Classical Heisenberg spins on the star lattice, with J₁, J₂, J₃ and J₄

The infinite star lattice has sites (0,−5), (−5,0), (5,0), (3,1), (1,3), (0,5), repeated with periods (4,4) and (−4,8), with metric R² = x² + xy + y². Each site has a classical unit vector S in three dimensions, and H = Σ J Sᵢ·Sⱼ, counting each pair once, with couplings labelled by symmetry class.

class | R² | example | pairs per site
1 | 3 | (5,0) to (3,1) | 1
2 | 4 | (3,1) to (1,3) | 1/2
3 | 13 | (5,0) to (1,3) | 2
4 | 25 | (5,0) to (0,5) | 1

Bound the ground-state energy per site, E₀, for (J₁, J₂, J₃, J₄) = (−20, −15, −4, 1), (−6, 4, 5, −6), (6, −5, −2, 1) and (12, 7, −1, −1).

Decimal bounds are rounded outwards (lower ones down, upper ones up). Gaps come from the printed bounds.

The Luttinger–Tisza method relaxes |S| = 1 on every site to ⟨|S|²⟩ = 1 on average. The energy is then a quadratic form in Fourier modes, so E₀ ≥ min λ(k), where λ is the lowest eigenvalue of Λ = ½ Σ J e^(ik·r), summed over the separations r from one sublattice to another. Here k·r = ux + vy, and the sublattices are those of (1,3), (3,1), (0,5), (0,−5), (5,0) and (−5,0). The nonzero upper entries are
Λ₁₂ = (1/2)J₂ e^(i(2u−2v))
Λ₁₃ = (1/2)J₁ e^(i(−u+2v))
Λ₁₄ = (1/2)J₃(e^(i(3u−4v)) + e^(i(−u+4v))) + (1/2)J₄ e^(−5iu)
Λ₁₅ = (1/2)J₃(e^(i(4u−3v)) + e^(i(−4u+v))) + (1/2)J₄ e^(5iv)
Λ₁₆ = (1/2)J₁ e^(i(−2u+v))
Λ₂₃ = (1/2)J₃(e^(i(u−4v)) + e^(i(−3u+4v))) + (1/2)J₄ e^(5iu)
Λ₂₄ = (1/2)J₁ e^(i(u−2v))
Λ₂₅ = (1/2)J₁ e^(i(2u−v))
Λ₂₆ = (1/2)J₃(e^(i(4u−v)) + e^(i(−4u+3v))) + (1/2)J₄ e^(−5iv)
Λ₃₄ = (1/2)J₂ e^(2iv)
Λ₃₅ = (1/2)J₃(e^(i(u+3v)) + e^(i(−3u−v))) + (1/2)J₄ e^(i(5u−5v))
Λ₃₆ = (1/2)J₁ e^(i(−u−v))
Λ₄₅ = (1/2)J₁ e^(i(u+v))
Λ₄₆ = (1/2)J₃(e^(i(3u+v)) + e^(i(−u−3v))) + (1/2)J₄ e^(i(−5u+5v))
Λ₅₆ = (1/2)J₂ e^(2iu)

Symmetric points of the zone, with some exact eigenvalues, are:
k₁ = (0°, 0°): (2J₁ − J₂ − 4J₃ − 2J₄)/2, (J₂ − J₁ − 2J₃ − J₄)/2 (×2), (2J₃ + J₄ − J₁ − J₂)/2 (×2), (2J₁ + J₂ + 4J₃ + 2J₄)/2
k₂ = (30°, 0°): (2J₃ − J₁ − J₂ − 2J₄)/2, (J₂ + 2J₄ − J₁ − 2J₃)/2, and four more
k₃ = (30°, 15°): (J₂ + J₄ − J₁ − 2J₃)/2, (2J₃ − J₁ − J₂ − J₄)/2, and four more

For (−20, −15, −4, 1), in terms of each class's mean C = ⟨Sᵢ·Sⱼ⟩, the energy per site is E = −20C₁ − (15/2)C₂ − 8C₃ + C₄ ≥ −73/2. A squared sum of the spins a, b, c, … of a cluster is never negative, and averaging it over the cluster's symmetry images constrains these means. Brackets give the classes of its pairs. Elaborate squares can do better than simple ones, but are listed only where they match the best bound from λ.
On the triangle a (5,0), b (3,1), c (0,5) [ab in class 1; bc in 3; ac in 4], ⟨|a − 2b + c|²⟩ = 6 − 4C₁ − 4C₃ + 2C₄, so L₁ = 3 − 2C₁ − 2C₃ + C₄ ≥ 0. So E + 69/2 = L₁ + 18(1 − C₁) + (15/2)(1 − C₂) + 6(1 − C₃) ≥ 0.
In floating point, λ = −69/2, −23.0278, −27.2015 at the symmetric points. The least found is −69/2, at k₁.
Collinear spins at azimuth k·r + φ on the site at r (one φ for each sublattice), with k = (0°, 0°), φ = (0°, 0°, 0°, 0°, 0°, 0°), all at polar angle 90° (as whenever none is given), have C = (1, 1, 1, 1) and E = −69/2. So E₀ = −69/2. Relative to the size of the upper bound, the gaps were 5.8% (bonds) and 0 (squares).

For (−6, 4, 5, −6), E = −6C₁ + 2C₂ + 10C₃ − 6C₄ ≥ −24.
On the sites of L₁, L₂ = ⟨|b + c − a|²⟩ = 3 − 2C₁ + 2C₃ − 2C₄ ≥ 0.
On the 5-site cluster a (5,0), b (3,1), c (8,1), d (1,3), e (0,5) [ab, de in 1; bd in 2; ac, ad, be in 3; ae, bc in 4; cd in a further class 7, with R² = 39; ce in a further class 8′, with R² = 48], ⟨|2a − b + c + d − e|²⟩ = 8 − 6C₁ − 2C₂ + 10C₃ − 6C₄ + 2C₇ − 2C₈′, so 4 − 3C₁ − C₂ + 5C₃ − 3C₄ + C₇ − C₈′ ≥ 0. On a (4,−3), b (4,−1), c (5,0), d (7,0), e (3,1), f (1,3) [bc, be, ce in 1; ab, cd, ef in 2; ac, ae, bd, bf, cf, de in 3; ad, af, df in a further class 5, with R² = 27], ⟨|a + b + c + d + e + f|²⟩ = 6 + 6C₁ + 6C₂ + 12C₃ + 6C₅, so 1 + C₁ + C₂ + 2C₃ + C₅ ≥ 0. On a (1,−4), b (−4,1), c (3,1), d (−4,3), e (1,3), f (−3,4) [df in 1; bd, ce in 2; bf, ef in 3; ab, de in 4; cf in 5; ac, ad, be, cd in 7; af in 8′; ae, bc in a further class 9, with R² = 49], ⟨|a + b − c − d + e + 3f|²⟩ = 14 − 6C₁ − 4C₂ + 12C₃ − 6C₅ + 6C₈′, so 7 − 3C₁ − 2C₂ + 6C₃ − 3C₅ + 3C₈′ ≥ 0. On a (−3,−1), b (4,−1), c (−4,1), d (3,1), e (1,3), f (−3,4), g (−1,4) [ac, bd, eg in 1; de, fg in 2; be, cf, dg, ef in 3; af, bg in 4; cg, df in 5; ag, bf, ce in 7; ae in 8′; ab, cd in 9; ad, bc in a further class 10, with R² = 52], ⟨|a + b − c + d + 2e − f − g|²⟩ = 10 − 4C₁ + 6C₂ − 4C₄ − 8C₇ + 4C₈′, so 5 − 2C₁ + 3C₂ − 2C₄ − 4C₇ + 2C₈′ ≥ 0. Adding these four with weights 12, 6, 2 and 3 cancels C₅, C₇ and C₈′ and leaves L₃ = 83 − 42C₁ − C₂ + 84C₃ − 42C₄ ≥ 0. So E + 13 = L₂ + (2/21)L₃ + (44/21)(1 + C₂) ≥ 0.
Here λ = −12, −10.2464, −13 at the symmetric points. The least found is −13, at k₃.
Coplanar spins with k = (−17.6°, 36.2°), φ = (0°, −67.1°, −90°, 22.9°, 39.2°, −106.3°) have C = (0.8801, −0.9971, −0.8622, −0.6281) and E ≤ −12.1282. Noncoplanar spins, optimized in the 24-site cell with periods (8,8), (−8,16) (directions not listed), have C = (1/2, −1, −1/2, 1/2) and E = −13. So E₀ = −13. The gaps were 85% (bonds) and 0 (squares). The lower bound used only ⟨|S|²⟩ = 1, so it holds for every mode. The uniform mode has eigenvalue 0, so at magnetization M, E ≥ −13 + 13M², and a field h ≥ 26, which adds −hM, saturates the spins.

For (6, −5, −2, 1), E = 6C₁ − (5/2)C₂ − 4C₃ + C₄ ≥ −27/2.
On a (4,−1), b (5,0), c (3,1), d (1,3) [ab, ac, bc in 1; cd in 2; ad, bd in 3], ⟨|a + b + c − d|²⟩ = 4 + 6C₁ − 2C₂ − 4C₃, so L₄ = 2 + 3C₁ − C₂ − 2C₃ ≥ 0. So E + 11/2 = 2L₄ + (1/2)(1 − C₂) + (1 + C₄) ≥ 0.
Here λ = −4, −4.5208, −5.1871 at the symmetric points. The least found is −5.1871, at k₃. A grid of N steps along each reciprocal period misses at most B(2π/N)²/8, where B sums bounds on Λ's second derivatives in those phases. With B = 89/24, the grids N = 8, 64, 8192 (refined only where needed, in interval arithmetic) each have the least λ = −5.18714, and so prove E₀ ≥ −5.48, −5.1917, −5.1872, in 0.2 s.
Collinear spins with k = (−30°, −15°), φ = (0°, 30°, 0°, 30°, −105°, 135°) have C = (−1/3, 1/3, 1/3, −1) and E = −31/6. Noncoplanar spins, optimized in the 24-site cell with periods (8,8), (−8,16) (directions not listed), have C = (−0.2903, 0.4138, 0.3534, −0.9972) and E ≤ −5.1871. So −5.1872 ≤ E₀ ≤ −5.1871. The gaps were 160% (bonds), 6.0% (squares) and 0.0019% (Luttinger–Tisza, all from the grid and rounding).

For (12, 7, −1, −1), E = 12C₁ + (7/2)C₂ − 2C₃ − C₄ ≥ −37/2.
On (4,−1), (5,0), (3,1) [all pairs in class 1], ⟨|a + b + c|²⟩ = 3 + 6C₁, so L₅ = 1 + 2C₁ ≥ 0.
On (4,−1), (5,0), (1,3) [ab in 1; ac, bc in 3], L₆ = ⟨|a + b − c|²⟩ = 3 + 2C₁ − 4C₃ ≥ 0.
On the sites of L₁, L₇ = ⟨|a + b − c|²⟩ = 3 + 2C₁ − 2C₃ − 2C₄ ≥ 0. So E + 11 = (21/4)L₅ + (1/4)L₆ + (1/2)L₇ + (7/2)(1 + C₂) ≥ 0.
Here λ = −11, −19/2, −10 at the symmetric points. The least found is −11, at k₁.
Coplanar spins with k = (0°, 0°), φ = (0°, 180°, −120°, 60°, −60°, 120°) have C = (−1/2, −1, 1/2, 1/2) and E = −11. So E₀ = −11. The gaps were 68% (bonds) and 0 (squares).